The spinless Salpeter equation for two quarks of mass 5 GeV in the Cornell potential

In the continuum in three dimensions (ħ = c = 1, r in GeV⁻¹), H = 2√(p² + 25) + V(r), with V = −0.25/r + 0.15r. Bound the lowest level E for ℓ = 0, 1 and 3. Gaps are relative to the kinetic energy, without the rest mass.

Bounds are rounded outwards (lower ones down, upper ones up). Gaps and other percentages come from the printed numbers.

Two local substitutes for the root give lower bounds. One is Herbst's inequality, which in the sector ℓ is |p| ≥ C/r with C = 2Γ(ℓ/2 + 1)²/Γ(ℓ/2 + ½)². It's applied after √(p² + 25) ≥ s|p| + 5√(1 − s²) for any s in [0, 1]. The other uses that the square root is operator monotone: for any φ(r), 25 + p² ≥ M = 25 + φ′ + (2ℓ + 2)φ/r − φ², so H ≥ V + 2√M if M ≥ 0. From above, the root lies below each tangent (25 + p² + μ²)/(2μ), which gives a Schrödinger operator, and Ritz's method can take it exactly in momentum space. All bounds are proved in interval arithmetic. Brackets show the gap to the best bound on the other side.

For ℓ = 0, where the kinetic energy is about 0.240 (uncertified):
- With C = 2/π and s = 0.24, V + 0.48C/r ≥ 0.1826, with its minimum at r ≈ 0.61, and the mass adds about 9.7077, so E ≥ 9.890 (111%).
- φ = 0.5/r gives M = 0.25/r² + 25 and E ≥ 9.738 (174%), tightest at r ≈ 0.36.
- φ = 0.2/r + 1.75r/(1 + r) gives M = 0.16/r² + 25 + 4.55/(1 + r) − 1.75r/(1 + r)² − 3.0625r²/(1 + r)² and E ≥ 10.130 (11%), tightest at r ≈ 0.30 and 1.6.
- φ = 0.02/r + 1.79r/(1 + r) + 0.61e^(−2r) gives M = 0.0196/r² + 25 + 5.2984/(1 + r) − 1.79r/(1 + r)² − 3.2041r²/(1 + r)² + 1.1956e^(−2r)/r − 1.22e^(−2r) − 2.1838r e^(−2r)/(1 + r) − 0.3721e^(−4r) and E ≥ 10.1487 (2.7%), tightest at r ≈ 1.3.
- The best φ solves a Klein–Gordon problem: a validated node count shows 25 + p² ≥ max(10.15454 − V, 0)²/4, so E ≥ 10.15454 (0.28%).
- The nonrelativistic tangent μ = 5 adds 10 to the level of p²/5 + V, at most 0.161937, so E ≤ 10.16194 (3.1%).
- The tangent μ = 5.12 adds about 10.002813 to the level of p²/5.12 + V, at most 0.156475, so E ≤ 10.15929 (2.0%).
- The radial function e^(−1.1r) has ⟨V⟩ = −31/440 ≈ −0.070455 and ⟨p²⟩ = 1.21, so Jensen's inequality would put its kinetic term below 10.239141. Its momentum density, ∝ p²/(p² + 1.21)⁴, gives about 10.232476, so E ≤ 10.16203 (3.1%).
- Polynomials of 4, 6 and 8 terms times e^(−3r) give E ≤ 10.160091, 10.155270 and 10.155223 (0.9 s).
So 10.15454 ≤ E ≤ 10.155223, a gap of 0.28%. The last Ritz step gained 6.9% of that.

For ℓ = 1, where the kinetic energy is about 0.234 (uncertified):
- With C = π/2 and s = 0.2, V + 0.4C/r ≥ 0.4764, with its minimum at r ≈ 1.6, and the mass adds about 9.7980, so E ≥ 10.274 (65%).
- φ = 1.5/r gives M = 2.25/r² + 25 and E ≥ 10.256 (73%), tightest at r ≈ 1.5.
- φ = 0.24/r + 3.21r/(5 + r) gives M = 0.6624/r² + 25 + 14.5092/(5 + r) − 3.21r/(5 + r)² − 10.3041r²/(5 + r)² and E ≥ 10.4240 (1.3%), tightest at r ≈ 1.3 and 2.9.
- φ = 0.22/r + 3.212r/(5 + r) − 3.5r e^(−5r) gives M = 0.6116/r² + 25 + 14.64672/(5 + r) − 3.212r/(5 + r)² − 10.316944r²/(5 + r)² − 15.96e^(−5r) + 17.5r e^(−5r) + 22.484r²e^(−5r)/(5 + r) − 12.25r²e^(−10r) and E ≥ 10.4258 (0.51%), tightest at r ≈ 1.4 and 2.9.
- The best φ gives E ≥ 10.426964 (0.013%).
- The nonrelativistic tangent μ = 5 adds 10 to the level of p²/5 + V, at most 0.4311292, so E ≤ 10.431130 (1.8%).
- The tangent μ = 5.12 adds 10.0028125 to the level of p²/5.12 + V, at most 0.4256482, so E ≤ 10.428461 (0.64%).
- The radial function r e^(−1.1r) has ⟨V⟩ = 179/880 ≈ 0.2034091 and ⟨p²⟩ = 1.21, so Jensen's inequality would put its kinetic term below 10.2391406. Its momentum density, ∝ p⁴/(p² + 1.21)⁶, gives about 10.2359726, so E ≤ 10.439382 (5.3%).
- Polynomials of 4, 6 and 8 terms times r e^(−2r) give E ≤ 10.4271764, 10.4269965 and 10.4269939 (1.1 s).
So 10.426964 ≤ E ≤ 10.4269939, a gap of 0.013%. The last Ritz step gained 8.7% of that.

For ℓ = 3, where the kinetic energy is about 0.306 (uncertified):
- With C = 9π/8 and s = 0.23, V + 0.46C/r ≥ 0.9085, with its minimum at r ≈ 3.0, and the mass adds about 9.7319, so E ≥ 10.640 (37%).
- φ = 3/r gives M = 12/r² + 25 and E ≥ 10.629 (41%), tightest at r ≈ 3.0.
- φ = 0.26/r + 4.493r/(10 + r) gives M = 1.7524/r² + 25 + 38.10064/(10 + r) − 4.493r/(10 + r)² − 20.187049r²/(10 + r)² and E ≥ 10.75325 (0.24%), tightest at r ≈ 2.7 and 4.7.
- φ = 0.256/r + 4.49r/(10 + r) − 0.81e^(−2r) gives M = 1.726464/r² + 25 + 38.11112/(10 + r) − 4.49r/(10 + r)² − 20.1601r²/(10 + r)² − 6.06528e^(−2r)/r + 1.62e^(−2r) + 7.2738r e^(−2r)/(10 + r) − 0.6561e^(−4r) and E ≥ 10.75376 (0.074%), tightest at r ≈ 2.6 and 4.6.
- The best φ gives E ≥ 10.753971 (0.0049%).
- The nonrelativistic tangent μ = 5 adds 10 to the level of p²/5 + V, at most 0.7597732, so E ≤ 10.759774 (1.9%).
- The tangent μ = 5.15 adds about 10.0043689 to the level of p²/5.15 + V, at most 0.7508275, so E ≤ 10.755197 (0.40%).
- The radial function r³ e^(−1.3r) has ⟨V⟩ = 911/2080 ≈ 0.4379808 and ⟨p²⟩ = 1.69, so Jensen's inequality would put its kinetic term below 10.3324731. Its momentum density, ∝ p⁸/(p² + 1.69)¹⁰, gives about 10.3296947, so E ≤ 10.767676 (4.5%).
- Polynomials of 4, 6 and 8 terms times r³ e^(−2.5r) give E ≤ 10.757473, 10.754005 and 10.753986 (1.2 s).
So 10.753971 ≤ E ≤ 10.753986, a gap of 0.0049%.

The step from ℓ = 0 to ℓ = 1 is therefore between 0.27174 and 0.27246 GeV.